Adsorbed layer on the stuffed kagome lattice, with V₁, V₁′, V₂, W, ε_A and ε_B

The infinite stuffed kagome lattice consists of the integer points (x, y), of type A where x and y are both even and B elsewhere, with metric R² = x² + xy + y². Each site has an occupation n = 0 or 1, and H = Σ V nᵢnⱼ + Σ W nᵢnⱼnₖ, counting each pair once, with couplings labelled by symmetry class. A particle also costs ε_A on type A and ε_B on type B. The particles model adatoms on the top (A) and bridge (B) sites of a close-packed layer, ignoring any lower symmetry of the substrate. W acts on every image of the equilateral triangle (1,0), (0,1), (1,1) (1/2 per site).

class | R² | example | pairs per site
1 | 1 | (0,0) to (1,0), A–B | 3/2
1′ | 1 | (1,0) to (0,1), B–B | 3/2
2 | 3 | (0,0) to (1,1), A–B | 3/2

Bound the least energy per site E₀ at each coverage θ from 0 to 1, for (V₁, V₁′, V₂, W, ε_A, ε_B) = (−4, 1, 1, 2, 0, 2), (20, 21, 9, −9, 19, 0), (12, 12, 3, 4, 0, 3), (8, 3, 1, 4, 0, 2) and (6, 1, −1, 1, 2, 0).

With spatial averages θ = ⟨n⟩, P = ⟨nᵢnⱼ⟩ and T = ⟨nᵢnⱼnₖ⟩, the energy per site is E = (3/2)V₁P₁ + (3/2)V₁′P₁′ + (3/2)V₂P₂ + (1/2)WT + (1/4)ε_A θ_A + (3/4)ε_B θ_B. An inequality that holds in every state of a small cluster can be averaged over all the cluster's symmetry images. That makes it a linear constraint on these moments in any configuration, periodic or not. Below, a, b, c, … are the values on a cluster's sites, in order, and brackets give the classes of their pairs. Coexisting domains of two structures attain the chord between their points (θ, E). Kanamori's method proves a chord to be E₀ by writing E minus the chord as a sum of nonnegative terms. Overall θ = (θ_A + 3θ_B)/4.

For (−4, 1, 1, 2, 0, 2), E = (3/2)θ_B − 6P₁ + (3/2)P₁′ + (3/2)P₂ + T. A search of periodic cells suggests these structures, with moments (θ_A, θ_B, P₁, P₁′, P₂, T):
I: the empty lattice; (0, 0, 0, 0, 0, 0); θ = 0, E = 0
II: particles only at (0,0), (0,1), (3,1), (0,2), (1,2), with periods (2,2), (−2,4) (12-site √3×√3 cell); (2/3, 1/3, 1/3, 0, 0, 0); θ = 5/12, E = −3/2
III: vacancies only at (0,1), with periods (2,0), (0,2) (4-site cell); (1, 2/3, 2/3, 1/3, 2/3, 0); θ = 3/4, E = −3/2
IV: the full lattice; (1, 1, 1, 1, 1, 1); θ = 1, E = −1/2

On the pair a (0,0), b (1,0) [types AB; in class 1], L₁ = ⟨b(1−a)⟩ = θ_B − P₁ ≥ 0.
On the equilateral triangle a (0,0), b (1,0), c (0,1) [types ABB; ab, ac in class 1; bc in 1′], the integer N = b+c−a has ⟨N⟩ = −θ_A + 2θ_B and ⟨N²⟩ = θ_A + 2θ_B − 4P₁ + 2P₁′, so N(N−1) ≥ 0 gives L₂ = θ_A − 2P₁ + P₁′ ≥ 0.
Chord I–II is exact, as E + (18/5)θ = (21/5)L₁ + (9/10)L₂ + (3/5)P₁′ + (3/2)P₂ + T ≥ 0.
On (0,0), (1,1) [types AB; in class 2], L₃ = ⟨(1−a)(1−b)⟩ = 1 − θ_A − θ_B + P₂ ≥ 0.
Chord II–III is exact, as E + 3/2 = 3L₁ + (3/2)L₂ + (3/2)L₃ + T ≥ 0.
On the sites of L₁, L₄ = ⟨(1−a)(1−b)⟩ = 1 − θ_A − θ_B + P₁ ≥ 0.
On (1,0), (0,1), (1,1) [types BBB; all pairs in class 1′; abc in T], ⟨a(1−b)(1−c) + b(1−a)(1−c) + c(1−a)(1−b)⟩ = 3θ_B − 6P₁′ + 3T, so L₅ = θ_B − 2P₁′ + T ≥ 0.
Chord III–IV is exact, as E − (4θ − 9/2) = (7/2)L₂ + (3/2)L₃ + L₄ + L₅ + 2(1 − θ_A) ≥ 0.

So at chemical potential μ the ground state has θ = 5/12 for −18/5 < μ < 0 and θ = 3/4 for 0 < μ < 4. A linear program at fixed θ also bounds E₀, starting from the range that the one-site moments leave each term alone (Fréchet's inequalities). The table gives its bound at the θ of II and III as larger clusters are admitted, and the worst gap there, relative to the 2897/1728 by which II beats a random arrangement with the same θ, which has E = 305/1728.

θ | 5/12 | 3/4 | gap
each term alone (Fréchet) | −15/8 | −13/8 | 22%
plus L on ≤ 3 sites | −3/2 | −3/2 | 0

For (20, 21, 9, −9, 19, 0), E = (19/4)θ_A + 30P₁ + (63/2)P₁′ + (27/2)P₂ − (9/2)T. The candidates are:
I: θ = 0, E = 0
V: particles only at (1,0), with periods (2,0), (0,2) (4-site cell); (0, 1/3, 0, 0, 0, 0); θ = 1/4, E = 0
VI: particles only where x + y ≡ 1 mod 2 (4-site cell); (0, 2/3, 0, 1/3, 0, 0); θ = 1/2, E = 21/2
VII: vacancies on type A and particles on type B; (0, 1, 0, 1, 0, 1); θ = 3/4, E = 27
IV: θ = 1, E = 301/4

On the sites of L₅, ⟨ab(1−c) + ac(1−b) + bc(1−a)⟩ = 3P₁′ − 3T, so L₆ = P₁′ − T ≥ 0.
Chord I–V is exact, as E = (9/2)L₆ + (19/4)θ_A + 30P₁ + 27P₁′ + (27/2)P₂ ≥ 0.
On the sites of L₅, L₇ = ⟨(1−a)(1−b)(1−c)⟩ = 1 − 3θ_B + 3P₁′ − T ≥ 0.
On the rhombus a (0,0), b (1,0), c (0,1), d (1,1) [types ABBB; ab, ac in 1; bc, bd, cd in 1′; ad in 2], N = a+b+c+d has ⟨N⟩ = θ_A + 3θ_B and ⟨N²⟩ = θ_A + 3θ_B + 4P₁ + 6P₁′ + 2P₂, so (N−1)(N−2) ≥ 0 gives L₈ = 1 − θ_A − 3θ_B + 2P₁ + 3P₁′ + P₂ ≥ 0.
Chord V–VI is exact, as E − (42θ − 21/2) = (19/4)L₇ + (23/4)L₈ + (37/2)P₁ + (31/4)P₂ + (1/4)T ≥ 0.
On (0,0), (1,0), (1,1) [types ABB; ab in 1; bc in 1′; ac in 2], (a+b+c−1)(a+b+c−2) ≥ 0 gives L₉ = 1 − θ_A − 2θ_B + P₁ + P₁′ + P₂ ≥ 0.
Chord VI–VII is exact, as E − (66θ − 45/2) = (25/4)L₅ + (43/4)L₇ + (47/4)L₉ + (73/4)P₁ + (7/4)P₂ ≥ 0.
Chord VII–IV is exact, as E − (193θ − 471/4) = (27/2)L₃ + 30L₄ + 18L₅ + (45/2)L₇ + (207/4)(1 − θ_B) ≥ 0.
So θ = 1/4 for 0 < μ < 42, θ = 1/2 for 42 < μ < 66 and θ = 3/4 for 66 < μ < 193.

For (12, 12, 3, 4, 0, 3), E = (9/4)θ_B + 18P₁ + 18P₁′ + (9/2)P₂ + 2T. The candidates are:
I: θ = 0, E = 0
VIII: particles on type A and vacancies on type B; (1, 0, 0, 0, 0, 0); θ = 1/4, E = 0
IX: particles only where x − y ≡ 0 mod 3 (12-site √3×√3 cell); (1/3, 1/3, 0, 0, 1/3, 0); θ = 1/3, E = 9/4
VI: θ = 1/2, E = 15/2
X: vacancies only where x − y ≡ 0 mod 3 (12-site √3×√3 cell); (2/3, 2/3, 1/3, 1/3, 2/3, 0); θ = 2/3, E = 33/2
VII: θ = 3/4, E = 89/4
IV: θ = 1, E = 179/4

Chord I–VIII is exact, as E = (9/4)θ_B + 18P₁ + 18P₁′ + (9/2)P₂ + 2T ≥ 0.
On the sites of L₂, (a+b+c−1)(a+b+c−2) ≥ 0 gives L₁₀ = 1 − θ_A − 2θ_B + 2P₁ + P₁′ ≥ 0.
Chord VIII–IX is exact, as E − (27θ − 27/4) = (9/2)L₈ + (9/4)L₁₀ + (9/2)P₁ + (9/4)P₁′ + 2T ≥ 0.
Chord IX–VI is exact, as E − ((63/2)θ − 33/4) = (3/8)L₇ + (9/2)L₈ + (27/8)L₁₀ + (9/4)P₁ + (19/8)T ≥ 0.
On the sites of L₈, N = a+b+c+d has ⟨N⟩ = θ_A + 3θ_B and ⟨N²⟩ = θ_A + 3θ_B + 4P₁ + 6P₁′ + 2P₂, so (N−2)(N−3) ≥ 0 gives L₁₁ = 3 − 2θ_A − 6θ_B + 2P₁ + 3P₁′ + P₂ ≥ 0.
Chord VI–X is exact, as E − (54θ − 39/2) = (9/4)L₅ + (3/2)L₇ + (9/2)L₁₀ + (9/2)L₁₁ + (5/4)T ≥ 0.
Chord X–VII is exact, as E − (69θ − 59/2) = (15/2)L₄ + (39/4)L₅ + (31/4)L₇ + (3/4)L₁₀ + (9/2)L₁₁ ≥ 0.
Chord VII–IV is exact, as E − (90θ − 181/4) = (9/2)L₃ + 18L₄ + 24L₅ + 22L₇ + (3/4)(1 − θ_B) ≥ 0.
So θ = 1/4 for 0 < μ < 27, θ = 1/3 for 27 < μ < 63/2, θ = 1/2 for 63/2 < μ < 54, θ = 2/3 for 54 < μ < 69 and θ = 3/4 for 69 < μ < 90. At θ = 1/2 the linear program's bound, with Fréchet's inequalities always kept, drops from 15/2 to 51/8 without L₁₀. No other single L matters there.

For (8, 3, 1, 4, 0, 2), E = (3/2)θ_B + 12P₁ + (9/2)P₁′ + (3/2)P₂ + 2T. The candidates are:
I: θ = 0, E = 0
VIII: θ = 1/4, E = 0
VI: θ = 1/2, E = 5/2
VII: θ = 3/4, E = 8
IV: θ = 1, E = 43/2

Chord I–VIII is exact, as E = (3/2)θ_B + 12P₁ + (9/2)P₁′ + (3/2)P₂ + 2T ≥ 0.
Chord VIII–VI is exact, as E − (10θ − 5/2) = L₈ + (3/2)L₁₀ + 7P₁ + (1/2)P₂ + 2T ≥ 0.
Chord VI–VII is exact, as E − (22θ − 17/2) = 2L₅ + 4L₁₀ + (3/2)L₁₁ + (3/2)θ_A + P₁ ≥ 0.
Chord VII–IV is exact, as E − (54θ − 65/2) = (3/2)L₃ + 12L₄ + (21/2)L₅ + (17/2)L₇ + (21/2)(1 − θ_B) ≥ 0.
So θ = 1/4 for 0 < μ < 10, θ = 1/2 for 10 < μ < 22 and θ = 3/4 for 22 < μ < 54.

For (6, 1, −1, 1, 2, 0), E = (1/2)θ_A + 9P₁ + (3/2)P₁′ − (3/2)P₂ + (1/2)T. The candidates are:
I: θ = 0, E = 0
IX: θ = 1/3, E = −1/3
VI: θ = 1/2, E = 1/2
VII: θ = 3/4, E = 2
IV: θ = 1, E = 10

On the sites of L₃, L₁₂ = ⟨b(1−a)⟩ = θ_B − P₂ ≥ 0.
On the sites of L₃, L₁₃ = ⟨a(1−b)⟩ = θ_A − P₂ ≥ 0.
Chord I–IX is exact, as E + θ = (3/4)L₁₂ + (3/4)L₁₃ + 9P₁ + (3/2)P₁′ + (1/2)T ≥ 0.
On the rhombus a (0,0), b (1,0), c (0,1), d (1,1) [types ABBB; ab, ac in 1; bd, cd in 1′; ad in 2; bcd in T], L₁₄ = ⟨ab(1−d) + abc + ac(1−b)(1−d) + d(1−a)(1−b)(1−c)⟩ = θ_B + 2P₁ − 2P₁′ − P₂ + T ≥ 0.
Chord IX–VI is exact, as E − (5θ − 2) = 2L₁₀ + (5/4)L₁₃ + (1/4)L₁₄ + (9/2)P₁ + (1/4)T ≥ 0.
Chord VI–VII is exact, as E − (6θ − 5/2) = (1/2)L₅ + (5/2)L₁₀ + (3/2)L₁₃ + 4P₁ ≥ 0.
Chord VII–IV is exact, as E − (32θ − 22) = 9L₄ + 3L₅ + (5/2)L₇ + (3/2)L₁₃ + (21/2)(1 − θ_B) ≥ 0.
So θ = 1/3 for −1 < μ < 5, θ = 1/2 for 5 < μ < 6 and θ = 3/4 for 6 < μ < 32.

The searches whose results were kept took 0.1 s, with candidate clusters and inequalities already listed.